Power iteration with two-sided bounds for the Bose–Hubbard model on an open chain of three sites

The bonds ⟨ij⟩ are 1–2, 2–3. N bosons have H = −Σ t(bᵢ†bⱼ + bⱼ†bᵢ) + Σ U nᵢ(nᵢ − 1)/2. Enclose the lowest eigenvalue E₀ for
  (a) N = 2; t = 1; U = −1
  (b) N = 2; t = 1; U = 1
  (c) N = 2; t = 1; U = −2
  (d) N = 2; t = 1; U = 3

Bounds are rounded outwards (lower ones down, upper ones up). Percentages come from the rounded numbers as printed.

(a) Use the symmetric wavefunction ψ of the N positions, labelled by the sites' occupations. A hop from a site with n bosons then carries a factor n. No off-diagonal element is positive, so by Perron–Frobenius some ground state is nonnegative and has every symmetry. Up to the site permutation (1 3), the amplitudes (with their weights) are ψ₁ on 200 (2), ψ₂ on 110 (4), ψ₃ on 101 (2), ψ₄ on 020 (1). The weight w counts the configurations that share an amplitude, times N!/Π nᵢ!. H is symmetric for the squared norm Σ wψ², and ⟨H⟩ = Σ wψ(Hψ)/Σ wψ². On the amplitudes, H acts as
  (Hψ)₁ = −ψ₁ − 2ψ₂
  (Hψ)₂ = −ψ₁ − ψ₃ − ψ₄
  (Hψ)₃ = −2ψ₂
  (Hψ)₄ = −4ψ₂ − ψ₄

For any positive ψ, E₀ lies between the least and the greatest ratio Hψ/ψ (Collatz–Wielandt), taken entry by entry. A well-chosen constant minus H amplifies the ground state. Apply −H repeatedly, removing common factors. Each row gives valid bounds, rounded outwards, with the first entry that sets each, and the best are kept:
ψ | Hψ | least ratio | greatest ratio
(1, 1, 1, 1) | (−3, −3, −2, −5) | −5.0000 (ψ₄) | −2.0000 (ψ₃)
(3, 3, 2, 5) | (−9, −10, −6, −17) | −3.4000 (ψ₄) | −3.0000 (ψ₁)
(9, 10, 6, 17) | (−29, −32, −20, −57) | −3.3530 (ψ₄) | −3.2000 (ψ₂)
(29, 32, 20, 57) | (−93, −106, −64, −185) | −3.3125 (ψ₂) | −3.2000 (ψ₃)
(93, 106, 64, 185) | (−305, −342, −212, −609) | −3.3125 (ψ₃) | −3.2264 (ψ₂)
The last ψ has ⟨H⟩ = (−56730 − 145008 − 27136 − 112665)/(17298 + 44944 + 8192 + 34225) ≤ −3.2633.

Hence −3.3125 ≤ E₀ ≤ −3.2633, a gap of 2.2% of the trial energy's depth below the best unsymmetrized configuration (at −1). Numerically (uncertified) E₀ ≈ −3.2635, so the lower bound has over 99% of the slack.

(b) Now
  (Hψ)₁ = ψ₁ − 2ψ₂
  (Hψ)₂ = −ψ₁ − ψ₃ − ψ₄
  (Hψ)₃ = −2ψ₂
  (Hψ)₄ = −4ψ₂ + ψ₄

Apply 2 − H repeatedly:
ψ | Hψ | least ratio | greatest ratio
(1, 1, 1, 1) | (−1, −3, −2, −3) | −3.0000 (ψ₂) | −1.0000 (ψ₁)
(3, 5, 4, 5) | (−7, −12, −10, −15) | −3.0000 (ψ₄) | −2.3333 (ψ₁)
(13, 22, 18, 25) | (−31, −56, −44, −63) | −2.5455 (ψ₂) | −2.3846 (ψ₁)
(57, 100, 80, 113) | (−143, −250, −200, −287) | −2.5399 (ψ₄) | −2.5000 (ψ₂)
(257, 450, 360, 513) | (−643, −1130, −900, −1287) | −2.5112 (ψ₂) | −2.5000 (ψ₃)
The last ψ has ⟨H⟩ = −3672733/1464467 ≤ −2.5078.

Hence −2.5112 ≤ E₀ ≤ −2.5078, a gap of 0.14% of the trial energy's depth below the best unsymmetrized configuration (at 0). Numerically E₀ ≈ −2.50790, so the lower bound has 97% of the slack.

(c) Now
  (Hψ)₁ = −2ψ₁ − 2ψ₂
  (Hψ)₂ = −ψ₁ − ψ₃ − ψ₄
  (Hψ)₃ = −2ψ₂
  (Hψ)₄ = −4ψ₂ − 2ψ₄

Apply −H repeatedly:
ψ | Hψ | least ratio | greatest ratio
(1, 1, 1, 1) | (−4, −3, −2, −6) | −6.0000 (ψ₄) | −2.0000 (ψ₃)
(4, 3, 2, 6) | (−14, −12, −6, −24) | −4.0000 (ψ₂) | −3.0000 (ψ₃)
(7, 6, 3, 12) | (−26, −22, −12, −48) | −4.0000 (ψ₃) | −3.6666 (ψ₂)
(13, 11, 6, 24) | (−48, −43, −22, −92) | −3.9091 (ψ₂) | −3.6666 (ψ₃)
(48, 43, 22, 92) | (−182, −162, −86, −356) | −3.9091 (ψ₃) | −3.7674 (ψ₂)
The last ψ has ⟨H⟩ = (−17472 − 27864 − 3784 − 32752)/(4608 + 7396 + 968 + 8464) ≤ −3.8193.

Hence −3.9091 ≤ E₀ ≤ −3.8193, a gap of 4.9% of the trial energy's depth below the best unsymmetrized configuration (at −2). Numerically E₀ ≈ −3.8201, so the lower bound has over 99% of the slack.

(d) Now
  (Hψ)₁ = 3ψ₁ − 2ψ₂
  (Hψ)₂ = −ψ₁ − ψ₃ − ψ₄
  (Hψ)₃ = −2ψ₂
  (Hψ)₄ = −4ψ₂ + 3ψ₄

Apply 4 − H repeatedly:
ψ | Hψ | least ratio | greatest ratio
(1, 1, 1, 1) | (1, −3, −2, −1) | −3.0000 (ψ₂) | 1.0000 (ψ₁)
(3, 7, 6, 5) | (−5, −14, −14, −13) | −2.6000 (ψ₄) | −1.6666 (ψ₁)
(17, 42, 38, 33) | (−33, −88, −84, −69) | −2.2106 (ψ₃) | −1.9411 (ψ₁)
(101, 256, 236, 201) | (−209, −538, −512, −421) | −2.1695 (ψ₃) | −2.0693 (ψ₁)
The last ψ has ⟨H⟩ = −919415/434339 ≤ −2.1168.

Hence −2.1695 ≤ E₀ ≤ −2.1168, a gap of 2.5% of the trial energy's depth below the best unsymmetrized configuration (at 0). Numerically E₀ ≈ −2.1172, so the lower bound has over 99% of the slack.